Completing the square for H₅⁴⁺ as a piece of the face-centred cubic lattice

Nuclei 1–5, each of charge 1, are fixed at (0,0,1), (0,1,0), (0,2,1), (1,2,0) and (2,2,1), in units of 0.8/√2. An electron in ℝ³, at distances r₁, …, r₅ from them, has H = −½Δ − 1/r₁ − … − 1/r₅ in atomic units. We bound its ground energy E from below by an inequality that holds point by point.

Bounds are rounded outwards (lower ones down, upper ones up). Gaps, and the percentages of them closed, come from the printed numbers.

For any real vector field F, ‖∇ψ + Fψ‖² ≥ 0 shows that E is at least the infimum of W = V + ½div F − ½|F|², V being H's potential. With unit vectors uᵢ pointing away from the nuclei, div uᵢ = 2/rᵢ. So F = u₁ + u₂ + u₃ + u₄ + u₅ cancels V exactly, but reaches |F| = 5 far away and proves only E ≥ −12.5.

The point group Cs makes the sites within {1,5} and {2,4} equivalent. The distances are
site | to 1 | to 2 | to 3 | to 4 | to 5
1 | 0 | 0.8 | 1.13 | 1.39 | 1.6
2 | 0.8 | 0 | 0.8 | 0.8 | 1.39
3 | 1.13 | 0.8 | 0 | 0.8 | 1.13

Keep those cusps but let F = Σ fᵢuᵢ weaken with tᵢ = rᵢ/(rᵢ + 0.8). Then V + ½div F = Σ [(fᵢ − Zᵢ)/rᵢ + ½uᵢ·∇fᵢ], Zᵢ being the charges. Tuning the coefficients, and then searching among round ones nearby, gives
f₁ = 1 − 0.7t₁ − 1.7t₁² + 0.6t₁t₂ + 0.2t₁t₃ + 0.3t₁t₄ + 0.1t₁t₅,
f₂ = 1 − 1.7t₂ − 1.9t₂² + 1.3t₂t₁ + 1.1t₂t₃ + t₂t₄ + 0.4t₂t₅,
f₃ = 1 − 1.8t₃ − 1.9t₃² + 1.1t₃(t₁+t₅) + 0.8t₃(t₂+t₄),
and the others by symmetry. Far away every t is 1, so Σ fᵢ = 2×(−0.2) + 2×1.2 + 1.1 = 3.1 and W = −4.805. At some nearer points, in floating point, with W from the two rounded columns before it:
point | all tᵢ | all fᵢ | V + ½div F | ½F² | W
centroid | 0.53 0.40 0.40 0.40 0.53 | 0.42 0.71 0.70 0.71 0.42 | −4.628 | 0.228 | −4.856
midway 1–2 | 0.33 0.33 0.53 0.57 0.64 | 0.76 0.84 0.47 0.49 0.22 | −3.852 | 0.615 | −4.467
midway 2–3 | 0.53 0.33 0.33 0.46 0.60 | 0.40 0.81 0.82 0.59 0.27 | −4.386 | 0.271 | −4.657
midway 2–4 | 0.57 0.33 0.46 0.33 0.57 | 0.31 0.83 0.58 0.83 0.31 | −4.275 | 0.329 | −4.604
midway 1–3 | 0.41 0.41 0.41 0.55 0.61 | 0.65 0.71 0.72 0.50 0.29 | −3.973 | 0.762 | −4.735
At a nucleus W stays finite, but can depend on the direction of approach: −4.01 ± 0.35 at 1, −4.16 ± 0.35 at 2 and −4.05 ± 0.42 at 3. The lowest value that a search finds is −4.963, at the distances 1.4, 0.94, 0.30, 0.94, 1.4 from the nuclei. Points prove nothing between them, so interval arithmetic covers space, up to symmetry, with about 100000 boxes, and proves W ≥ −4.97 in all of them and beyond. Hence E ≥ −4.97.

W is concave in the coefficients, so tuning them is a convex problem. The proved floors below come from unrounded coefficients, tuned with a penalty on their size and a margin far away to spare boxes; the last column is the optimum without those, on sample points and uncertified. If ten million boxes give no proof, the penalty is raised, and the table counts only the last try. Gaps are measured from the top of −4.7698 ≤ E ≤ −4.7667, which 11 Sturmian shells give in 2.5 s.
terms in fᵢ | coefficients | E ≥ | gap/(−E) | boxes | time | optimum
tᵢ | 3 | −7.23 | 52% | 3000 | 0.4 s | −7.20
up to tᵢ² | 6 | −6.02 | 26% | 10000 | 0.5 s | −5.96
up to tᵢ⁴ | 12 | −5.58 | 17% | 80000 | 1.2 s | −5.54
up to tᵢ², tᵢtⱼ | 16 | −4.96 | 4.1% | 200000 | 2.8 s | −4.93
up to tᵢ³, tᵢtⱼ | 19 | −4.836 | 1.5% | 2000000 | 11 s | −4.834
up to tᵢ⁴, tᵢtⱼ, tᵢ²tⱼ, tᵢtⱼ² | 42 | −4.807 | 0.85% | 2000000 | 18 s | −4.802

From the optimum −5.96, two more powers of tᵢ close 35% of the gap, and the products tᵢtⱼ instead close 86%. Leaving out one product and its symmetric partners lowers the optimum −4.93 to −5.12 for t₂t₃ (0.8 apart), but widens the fourth row's optimal gap by under a fifth for t₁t₂ (0.8 apart), t₁t₃ (1.13 apart), t₁t₄ (1.39 apart), t₁t₅ (1.6 apart) or t₂t₄ (0.8 apart).